Weighted Anderson clusters for the spin-(½, 3/2, ½) Heisenberg comb with two-spin teeth

Each cell n ∈ ℤ has spins aₙ, bₙ and cₙ of lengths ½, 3/2 and ½ (ħ = 1), and

H = Σₙ [−aₙ·aₙ₊₁ + 2 aₙ·bₙ + 0.75 bₙ·cₙ].

Bound the ground-state energy per cell, e, by sharing each coupling among its copies in a finite cluster, equally and then optimally.

Gaps and percentage ranges come from the printed, rounded bounds, and the ranges are rounded outwards (lower ends down, upper ends up).

If the translates of K add up to H, then e is at least K's lowest level. All bounds are verified and rounded outwards. On the consecutive sites a₁, b₁, c₁, a₂, b₂, c₂, a₃ (written a₁…a₃), equal shares give

K = −(1/2) (a₁·a₂ + a₂·a₃) + a₁·b₁ + a₂·b₂ + (3/8) (b₁·c₁ + b₂·c₂).

The lowest sectors of K begin at −3.583 for total spin ½ (20 multiplets), −3.451 for 3/2 (29), −2.791 for 5/2 (26) and −2.086 for 7/2 (16). So e ≥ −3.583.

The lowest multiplet has ⟨a₁·a₂⟩ = 0.08 and ⟨a₂·a₃⟩ = 0.25. To first order, moving part of a negative coupling to a copy with a lower mean raises the level. Optimizing and rounding gives

K = −a₁·a₂ + a₁·b₁ + a₂·b₂ + 0.375 b₁·c₁ + 0.375 b₂·c₂.

The lowest sectors of K begin at −3.519 for total spin ½, −3.519 for 3/2, −2.878 for 5/2 and −2.169 for 7/2. So e ≥ −3.519. These shares leave a₃ out altogether.

Matrix-product states of bond dimension χ give e ≤ −3.478 (χ = 2), −3.490 (χ = 4), −3.4981 (χ = 8) and −3.4982 (χ = 16 to 48). For 10 of the 18 clusters tried, picked by their results, the table has the lower bound with equal shares, that level's total spin, and the bound with optimized shares. A gap is the distance to −3.4982 as a fraction of |e| ≈ 3.4982.

cluster | spins | states | equal shares | total spin | gap | optimized | gap | time
a₁…a₂ | 4 | 32 | −3.6875 | 0 | 5.4% | −3.6875 | 5.4% | 0.01 s
a₁…b₂ | 5 | 128 | −3.529 | 3/2 | 0.88% | −3.529 | 0.88% | 0.02 s
a₁…c₂ | 6 | 256 | −3.519 | 1 | 0.59% | −3.519 | 0.59% | 0.01 s
c₁…c₃ | 7 | 512 | −3.519 | degenerate | 0.59% | −3.519 | 0.59% | 0.01 s
a₁…b₃ | 8 | 2048 | −3.516 | 2 | 0.51% | −3.512 | 0.39% | 0.2 s
a₁…c₃ | 9 | 4096 | −3.510 | 3/2 | 0.34% | −3.5072 | 0.26% | 0.2 s
b₁…a₄ | 9 | 4096 | −3.584 | degenerate | 2.5% | −3.519 | 0.59% | 0.2 s
c₁…b₄ | 9 | 4096 | −3.516 | degenerate | 0.51% | −3.512 | 0.39% | 0.2 s
c₁…c₄ | 10 | 8192 | −3.510 | degenerate | 0.34% | −3.5072 | 0.26% | 0.5 s
c₁…a₅ | 11 | 16384 | −3.554 | degenerate | 1.6% | −3.5072 | 0.26% | 1 s

So −3.5072 ≤ e ≤ −3.4982. The lower bound comes from the row a₁…c₃, whose shares are listed below. The cluster b₁…a₄, which cuts a₁·a₂, a₁·b₁ on the left and a₄·a₅, a₄·b₄ on the right, leaves an optimized gap of 0.0208, which is 2.3 times the 0.0090 of a₁…c₃, which cuts a₀·a₁ on the left and a₃·a₄ on the right. On a₁…b₃ optimizing gains 0.004. With the rest kept equal, reweighting aₙ·aₙ₊₁ alone recovers 7% of the unrounded gain; aₙ·bₙ alone, 76%; bₙ·cₙ alone, 3% (separate gains need not add up).

On a₁…c₃, the rounded shares below, listed from left to right, prove e ≥ −3.5072. At the optimum, some state of the lowest level gives all copies of a term one mean. The means are uncertified.

term | copies' means at equal shares | new shares | common mean at the optimum | trial state
aₙ·aₙ₊₁ | 0.11, 0.11 | −0.5, −0.5 | 0.105 | 0.090
aₙ·bₙ | −1.24, −1.22, −1.24 | 0.51, 0.98, 0.51 | −1.234 | −1.237
bₙ·cₙ | −1.25, −1.24, −1.25 | 0.19, 0.37, 0.19 | −1.246 | −1.247

The classical energy is −2.3125, so fluctuations deepen it by 51.2 to 51.7%. Linear spin-wave theory gives −3.3197, above [−3.5072, −3.4982].

With coupling J on bₙ·cₙ, the cluster a₁…a₃ has these rounded best shares. The upper bounds use χ ≤ 16.

J | equal-share bound | shares of aₙ·aₙ₊₁ | aₙ·bₙ | bₙ·cₙ | e ≥ | e ≤
0.375 | −3.116 | −1, 0 | 1, 1 | 0.1875, 0.1875 | −3.053 | −3.031
1.125 | −4.052 | −1, 0 | 1, 1 | 0.5625, 0.5625 | −3.987 | −3.966
1.5 | −4.520 | −1, 0 | 1, 1 | 0.75, 0.75 | −4.455 | −4.434
2.25 | −5.457 | −1, 0 | 1, 1 | 1.125, 1.125 | −5.392 | −5.371